Glauber dynamics of the three-state Potts model on the martini lattice

Every site of the martini lattice, a honeycomb with every second site replaced by a triangle (each triangle site has 2 triangle bonds and 1 linking bond; each lone site has 3 linking bonds) has a colour a, b or c. A configuration's weight has a factor 5/4 per triangle bond with equal colours and 1/4 per linking bond with equal colours. At rate 1 each site is redrawn given the rest. Bound the generator's least nonzero decay rate Δ, for all large periodic systems whose sides are multiples of 6 cells.

All bounds and ranges are rounded outwards (lower limits down, upper ones up). The percentage width comes from the printed bounds.

Dobrushin's bound. A one-site difference between two coupled copies heals at rate 1. It spreads to a neighbour no faster than its influence, the total variation by which it changes that neighbour's law. So Δ ≥ 1 − Σ influence. Throughout, outside neighbours are treated as independent, even if shared or adjacent, which only adds cases. A site's law, as one neighbour (the partner) changes, with one row for each value of its odds, up to symmetry:
other neighbours | odds a:b:c without the partner | odds if the partner is a, b, c | influence
triangle site, triangle bond:
triangle a, linking b | 5:1:4 | 25:4:16, 20:5:16, 5:1:5 | 10/99
triangle a, linking a | 5:16:16 | 25:64:64, 5:20:16, 5:16:20 | 4/41
triangle site, linking bond:
triangle ab | 5:5:4 | 5:20:16, 20:5:16, 5:5:1 | 15/41
triangle aa | 25:16:16 | 25:64:64, 25:4:16, 25:16:4 | 20/51
lone site, linking bond:
linking ab | 1:1:4 | 1:4:16, 4:1:16, 1:1:1 | 3/7
linking aa | 1:16:16 | 1:64:64, 1:4:16, 1:16:4 | 4/7
Here weighting triangle and lone sites 11:14 multiplies each term by the neighbour's weight over the site's, and 1 − max(2·10/99 + (14/11)·4/7, (33/14)·20/51) gives Δ ≥ 7/99.

Pairs. Minus the generator is a sum H of projectors hₓ = 1 − (conditional average over site x), which commute unless adjacent, so H² ≥ H + Σ{h,h′} over bonds. Also {h,h′} ≥ −c(th + h′/t) for any t > 0, with c the two sites' maximal correlation given the rest. The largest distinct values:
bond | their odds without each other | joint weights | c²
triangle | 5:16:16, 5:16:16 | [[125,320,320], [320,1280,1024], [320,1024,1280]] | 16/1681
triangle | 5:16:16, 1:5:4 | [[25,100,80], [64,400,256], [64,320,320]] | 0.009757
triangle | 5:1:4, 5:1:4 | [[125,20,80], [20,5,16], [80,16,80]] | 0.01001
triangle | 5:1:4, 4:1:5 | [[100,20,100], [16,5,20], [64,16,100]] | 0.009996
linking | 25:16:16, 16:1:16 | [[100,25,400], [256,4,256], [256,16,64]] | 0.207
linking | 25:16:16, 4:1:1 | [[25,25,25], [64,4,16], [64,16,4]] | 20/119
linking | 5:5:4, 1:16:16 | [[5,320,320], [20,80,320], [16,256,64]] | 0.181
linking | 5:5:4, 16:16:1 | [[20,80,5], [80,20,5], [64,64,1]] | 60/287
So c ≤ 0.1001 on triangle bonds and 0.4573 on linking bonds. Then weighting triangle and lone sites 15:23 multiplies each term by the neighbour's weight over the site's, and 1 − max(2·0.1001 + (23/15)·0.4573, (45/23)·0.4573) gives Δ ≥ 0.0986.

The coefficient of h may depend on the other sites, which h leaves alone. An exact check shows {h,h′} + ah + a′h′ ≥ 0 with these a, listed by the site's odds without its partner, for partner a, b, c:
triangle site, triangle bond: 5:16:16 → 0.01, 0.14, 0.14; 16:5:16 → 0.14, 0.01, 0.14; 16:16:5 → 0.14, 0.14, 0.01; 5:1:4 → 0.13, 0.01, 0.17; 5:4:1 → 0.13, 0.17, 0.01; 1:5:4 → 0.01, 0.13, 0.17; 4:5:1 → 0.17, 0.13, 0.01; 4:1:5 → 0.17, 0.01, 0.13; 1:4:5 → 0.01, 0.17, 0.13
lone site, linking bond: 1:16:16 → 0.28, 0.36, 0.36; 1:1:4 → 0.23, 0.23, 0.28; 1:4:1 → 0.23, 0.28, 0.23; 16:1:16 → 0.36, 0.28, 0.36; 4:1:1 → 0.28, 0.23, 0.23; 16:16:1 → 0.36, 0.36, 0.28
triangle site, linking bond: 25:16:16 → 0.82, 0.58, 0.58; 5:5:4 → 0.68, 0.68, 0.5; 5:4:5 → 0.68, 0.5, 0.68; 16:25:16 → 0.58, 0.82, 0.58; 4:5:5 → 0.5, 0.68, 0.68; 16:16:25 → 0.58, 0.58, 0.82
Over its bonds, a site's a add up, for example, to 0.14 + 0.01 + 0.68 = 0.83 amid triangle ab, linking a (triangle); 0.14 + 0.01 + 0.68 = 0.83 amid triangle ac, linking a (triangle); 0.14 + 0.01 + 0.68 = 0.83 amid triangle ab, linking b (triangle); 0.14 + 0.01 + 0.68 = 0.83 amid triangle ac, linking c (triangle); 0.14 + 0.01 + 0.68 = 0.83 amid triangle bc, linking b (triangle); 0.14 + 0.01 + 0.68 = 0.83 amid triangle bc, linking c (triangle); 0.28 + 0.28 + 0.28 = 0.84 amid linking abc (lone). The largest possible sum is 0.84, so Δ ≥ 0.16.

Clusters. A semidefinite program shares the products in H² among the bonds and the connected sets of k sites, so that each set's Σb{h,h′} + Σah is ≥ 0 for every boundary. Then Δ ≥ 1 − Σa, summed over the sets that contain a site.
k | shapes | boundary cases | Δ ≥ (each a constant) | Δ ≥ (each a depends on the neighbours) | unknowns in the latter | seconds
2 | 2 | 81 | 0.101 | 0.182 | 63 | 0.2
3 | 3 | 316 | 0.232 | 0.273 | 195 | 9
Without the positive products of non-neighbours, k = 3 gives 0.236.

Upper bound. Δ ≤ ⟨H²⟩/⟨H⟩ for any test function. Take Σεₓuₓ, with u = 1, 0, 0 on a, b, c and ε changing sign across linking bonds only, of size 1:2 on triangle and lone sites. With dₓ = hₓuₓ, the ratio is 1 + 2Σ_bonds Re(ε*ε′)⟨dd′⟩/Σ_sites |ε|²⟨d²⟩. Each average lies between its extremes over all boundary conditions of a surrounding patch:
patch | ⟨d²⟩ triangle | ⟨d²⟩ lone | ⟨dd′⟩ triangle | ⟨dd′⟩ linking | Δ ≤
6 sites (0.04 s) | 0.166 to 0.232 | 0.125 to 0.16 | −0.0192 to −0.0083 | 0.0402 to 0.053 | 0.602
10 sites (0.1 s) | 0.187 to 0.207 | 0.141 to 0.157 | −0.0149 to −0.0122 | 0.0436 to 0.0521 | 0.523
12 sites (0.7 s) | 0.188 to 0.203 | 0.141 to 0.155 | −0.0146 to −0.0123 | 0.0461 to 0.0516 | 0.490
Per cell, the last is 1 + (−6·0.0123 − 12·0.0461)/(3·0.203 + 4·0.155). So 0.273 ≤ Δ ≤ 0.490, a width of 44% of the upper bound.